An off-centre donor in a parabolic well

The confinement has ω_z = 0.1. In effective atomic units and without spin, H = ½p² + 0.005(z − 4)² − 1/r. Enclose E, the lowest level with L_z = m = 1, in the 3D continuum.

Bounds, including intermediate ones, are rounded outwards (lower ones down, upper ones up). Gaps and percentages come from the printed numbers.

Expanded, H = H₀ − 1/r with H₀ = ½p² + 0.005z² − 0.04z + 0.08. Its spectrum in the sector starts at E₀ = 0.5·0.1 = 0.05.

Dropping the harmonic terms leaves the Coulomb level n = 2, so E ≥ −1/8. Giving 0.48p² to the attraction puts its level n = 2 at −0.125/0.96. Then H₀ − 0.48p² starts at 0.05·√0.04 ≥ 0.0100. Together, E ≥ −0.1203. From above, the trial function r e^(−λr) with nℓ = 2p has ⟨H⟩ = 0.5λ² − 0.5λ + 0.08 + 0.0075/λ², and λ = 0.58 gives E ≤ −0.0195.

To prove E ≥ ε, show that H − ε has no negative eigenvalue. For a share t of the kinetic energy, write H − ε = [t(p² + λ²)/2 − 1/r] + W. The bracket is diagonal in the Sturmians, which are Coulomb functions with the common exponent λ and ⟨1/r⟩ = 1. Its entries are tλn − 1, with n = radial nodes + ℓ + 1, so only the first few are negative. If W ≥ 0, then W ≥ WP(PWP)⁻¹PW for any projector P (Aronszajn), and with P on a few Sturmians that leaves a finite matrix. For one function φ, with w = ⟨s, Wφ⟩ on each Sturmian s, the determinant changes sign, so that one negative eigenvalue is lifted, if ⟨φ, Wφ⟩ + Σw²/(tλn − 1) < 0. Sturmians left out of a table have w = 0.

Take t = 0.88, λ = 0.5 and ε = −0.093. Then H₀ − 0.44p² starts at 0.05·√0.12 ≥ 0.017320. That is at least ε + tλ²/2 = 0.017, so W ≥ 0. For the single Sturmian φ with nℓ = 2p,
  Wφ = [0.12/r + 0.048 + 0.005z² − 0.04z]φ.
The table has each operator's element between s and φ at λ = 1. By scaling, w is their sum with the weights 0.048/0.5 = 0.096, 0.005/0.5³ = 0.04 and −0.04/0.5² = −0.16, plus 0.12 for s = φ.
s (nℓ) | overlap | z² | z | w | tλn − 1 | w²/(tλn − 1)
2p | 2 | 3 | 0 | 0.4320 | −0.12 | −1.555
3p | −1 | −9/2 | 0 | −0.2760 | 0.32 | 0.2381
3d | 0 | 0 | 3 | −0.4800 | 0.32 | 0.7200
4p | 0 | 9√10/10 | 0 | 0.1138 | 0.76 | 0.01704
4d | 0 | 0 | −√6/2 | 0.1960 | 0.76 | 0.05055
4f | 0 | 8√15/5 | 0 | 0.2479 | 0.76 | 0.08086
5p | 0 | −3√5/10 | 0 | −0.02683 | 1.2 | 6.0e-4
5f | 0 | −2√30/5 | 0 | −0.08764 | 1.2 | 0.006401
The last column and ⟨φ, Wφ⟩ = 0.4320 add up to −0.0094 < 0. That lifts the bracket's only negative entry, so E ≥ −0.093.

A mixture φ = Σ c·s does better, at t = 0.57, λ = 0.6 and ε = −0.072. Then H₀ − 0.285p² starts at 0.05·√0.43 ≥ 0.032787. That covers ε + tλ²/2 = 0.0306. With ⟨X⟩ for ⟨s, Xφ⟩ at λ = 0.6,
  w = ⟨s, Wφ⟩ = 0.258·n·c − 0.028⟨1⟩ + 0.005⟨z²⟩ − 0.04⟨z⟩.
s (nℓ) | c | ⟨1⟩ | ⟨z²⟩ | ⟨z⟩ | w | tλn − 1 | w²/(tλn − 1)
2p | 8 | 28.33 | 131.9 | 25.00 | 2.994 | −0.316 | −28.37
3p | −1 | −18.33 | −222.2 | −37.50 | 0.1282 | 0.026 | 0.6321
3d | 3 | 15.0000 | 250.000 | 79.1667 | −0.01467 | 0.026 | 0.0083
4p | 0 | 2.635 | 171.3 | 23.72 | −0.1661 | 0.368 | 0.075
4d | 0 | −6.124 | −306.2 | −44.23 | 0.4097 | 0.368 | 0.4561
4f | 0 | 0 | 301.23 | 51.640 | −0.5595 | 0.368 | 0.8507
5p | 0 | 0 | −62.11 | −5.590 | −0.08695 | 0.71 | 0.011
5d | 0 | 0 | 163.66 | 6.3647 | 0.5637 | 0.71 | 0.4475
5f | 0 | 0 | −152.145 | −18.2574 | −0.03043 | 0.71 | 0.0013
5g | 0 | 0 | 222.7 | 0 | 1.114 | 0.71 | 1.748
6p | 0 | 0 | 8.217 | 0 | 0.04109 | 1.052 | 0.0016
6d | 0 | 0 | −33.41 | 0 | −0.1671 | 1.052 | 0.027
6f | 0 | 0 | 21.52 | 0 | 0.1076 | 1.052 | 0.011
6g | 0 | 0 | −70.43 | 0 | −0.3522 | 1.052 | 0.12
Here Σ cw = 23.78 and the last column sums to −23.98. Their total is negative, so E ≥ −0.072.

Now P takes all Sturmians with n ≤ N. The upper bound is Rayleigh–Ritz's in the same shells, with its own λ, and both are checked in interval arithmetic.
N | functions | λ | t | lower | upper | gap/binding | seconds, given λ
2 | 1 | 0.5 | 0.88 | −0.093 | −0.019 | 0.64 | 0.01
3 | 3 | 0.6 | 0.57 | −0.0701 | −0.0607 | 0.081 | 0.02
4 | 6 | 0.5 | 0.74 | −0.0672 | −0.0626 | 0.040 | 0.01
6 | 15 | 0.5 | 0.73 | −0.06579 | −0.06495 | 0.0073 | 0.02
8 | 28 | 0.5 | 0.73 | −0.065438 | −0.065291 | 0.0013 | 0.02
11 | 55 | 0.8 | 0.33 | −0.0653519 | −0.0653384 | 1.2e-4 | 0.02
15 | 105 | 1 | 0.219 | −0.06534256 | −0.065342235 | 2.8e-6 | 0.05
21 | 210 | 1 | 0.21 | −0.0653423255 | −0.0653423235 | 1.7e-8 | 0.09
The binding energy obeys 0.1153423235 ≤ E₀ − E ≤ 0.1153423255, and relative gaps use its lower end. The earlier lower bounds fall short of the best upper one by 52% (free atom), 48% (shared kinetic energy), 24% (one-function projection) and 5.8% (mixture).

Perturbation theory from −1/8 adds 0.11 at first order, and −0.01056 (ℓ = 1), −0.1248 (ℓ = 2) and −0.01664 (ℓ = 3) at second order. Its total, −0.167, is below the best lower bound by 88% of the binding energy.

Keeping only the lowest angular momenta, at N = 11 and the same λ, with t searched afresh:
max ℓ | its weight in ψ at N = 21 (uncertified) | lower | upper
1 | 0.7504 | −0.107 | −0.020
2 | 0.2348 | −0.0737 | −0.0616
3 | 0.0033 | −0.0682 | −0.0631
4 | 0.0095 | −0.0668 | −0.06464
5 | 0.0013 | −0.06555 | −0.06515

The best Ritz function's moments (uncertified), with the first trial's in brackets, are ⟨1/r⟩ ≈ 0.211 (0.290), ⟨x² + y²⟩ ≈ 30.5 (17.8), ⟨z²⟩ ≈ 10.3 (4.46) and ⟨z⟩ ≈ 2.38 (0).

Other levels, bounded the same way:
sector | level | lower | upper | level − E ≥ | ≤
m = 0 | 1 | −0.41838 | −0.41836 | −0.35304 | −0.35301
m = 2 | 1 | −0.00951 | −0.00950 | 0.05583 | 0.05585

Varying the offset, which leaves E₀ the same:
offset | binding at least | at most
0.4 | 0.15383 | 0.15385
2.4 | 0.13887 | 0.13888
4 | 0.11534 | 0.11535
5.2 | 0.09636 | 0.09637